One electron on the bare nuclei of C₂H₄Cl₂ (SMILES CC(Cl)Cl)

The 8 nuclei of C₂H₄Cl₂ are fixed by this idealized Z-matrix, in bohr and degrees:
C1
C2 C1 2.85
Cl3 C2 3.35 C1 110
Cl4 C2 3.35 C1 110 Cl3 120
H5 C1 2.05 C2 112 Cl3 −60
H6 C1 2.05 C2 111 Cl3 60
H7 C1 2.05 C2 111 Cl3 180
H8 C2 2.05 C1 111 H5 180
One nonrelativistic electron in ℝ³ has H = −½Δ − Σ Zᵢ/rᵢ in atomic units. We enclose the deepest levels of this ion, C₂H₄Cl₂⁴⁹⁺.

Bounds are rounded outwards (lower ones down, upper ones up). Percentages come from the printed numbers.

Near a nucleus Z, the other 7 attract by Φ + U₁ + U₂ + …, where the multipole Uₗ has the angular mean square (Mₗrˡ)²/(2l+1), so M₁ is the field. Its 1s level should be near e = −Z²/2 − Φ. Distances are shown rounded, but all sums use them unrounded.
Cl3 and Cl4: Φ = 6/5.09 + 6/3.35 + 17/5.45 + 1/5.50 + 1/5.47 + 1/6.93 + 1/4.45 ≈ 6.822, so e ≈ −151.322. The fields at Cl3, 0.57 from Cl4, 0.53 from C2, 0.23 from C1, 0.051 from H8 and 3 more, combine to M₁ = 1.33; M₂ = 0.261 and M₃ = 0.055.

Cutting space into disjoint balls and their exterior, with Neumann conditions, lowers every level. For a nucleus alone in a ball of radius d, the slopes of hydrogen's regular s and p solutions at Zd give floors, in units of Z²: Cl (d = 0.9) has its first two levels above −0.501×289 and −0.126×289; C (d = 0.7) has no level under −0.522×36; H (d = 0.6) has no level under −2.557. In Cl3's ball the others attract by at most Σ Z/(distance − 0.9) ≈ 6/4.19 + 6/2.45 + 17/4.55 + 1/4.60 + 1/4.57 + 1/6.03 + 1/3.55, which rounds up to 8.6. The exterior's potential is harmonic, so it is lowest on some ball's surface. For each ball, here are that attraction, the floors under its first two levels, and the floor under the potential on its surface.
ball | others | first | second | surface
C1 | 13.1 | −31.9 | – | −21.7
C2 | 17.3 | −36.1 | – | −25.9
Cl3, Cl4 | 8.6 | −153.4 | −45.1 | −27.5
H8 (the worst H) | 15.4 | −18.0 | – | −17.1
So at most 2 levels lie under ρ = −45.1, set by Cl3's second level, and the ground energy is at least −153.4, against −1250 for the united atom. The balls tried give no ρ a full hartree above the 1s levels of C, so those aren't enclosed.

With that count, Temple's lower bound lies about σ²/(−45.1 − e) under the energy of a trial function with variance σ². A plain 1s has σ² ≈ M₁²/Z² + 9M₂²/2Z⁴ + 45M₃²/Z⁶. The factor 1 + Σ Uₗ(1/(lZ²) + r/((l+1)Z)), over l ≤ L, cancels those multipoles and gains about 9M₁²/4Z⁴ + 15M₂²/2Z⁶ + 525M₃²/8Z⁸.
Cl3 and Cl4: σ² ≈ 1.33²/289 + 0.261²/18560 + 0.055²/536390 ≈ 0.0061, and with every remainder bounded it is at most 0.0062, costing 0.0062/106 = 5.8×10⁻⁵. Polarizing gains 4.8×10⁻⁵ + 2.1×10⁻⁸ + 2.8×10⁻¹¹, and leaves σ² ≤ 4.0×10⁻⁶, 2.3×10⁻⁸, 1.7×10⁻⁸ for L = 1, 2, 3.

Lehmann's method treats the 2 functions together: if (H−λ)(H−ρ) is negative on the span of m of them, m levels lie between λ and ρ. Terms between sites are bounded by Cauchy–Schwarz. This and Ritz's upper bounds take 0.2 s of interval arithmetic. The table has each level's enclosure without polarization, its widths before rounding as L grows, and the best enclosure.
level | near | L=0 | widths at L=1, 2, 3 | best | width/Φ
1 | Cl3/Cl4 | [−151.322427, −151.322368] | 4×10⁻⁸, 2×10⁻¹⁰, 1×10⁻¹⁰ | [−151.322416733, −151.322416731] | 3×10⁻⁸%
2 | Cl3/Cl4 | [−151.322427, −151.322368] | 4×10⁻⁸, 2×10⁻¹⁰, 1×10⁻¹⁰ | [−151.322416733, −151.322416731] | 3×10⁻⁸%

Cl3 and Cl4, 5.45 apart, have an element of H − e of at most 6×10⁻¹⁷ between their functions. Levels 1 and 2 aren't resolved, and differ by at most 2.0×10⁻⁹. The balls' −153.4 was 1.4% too low.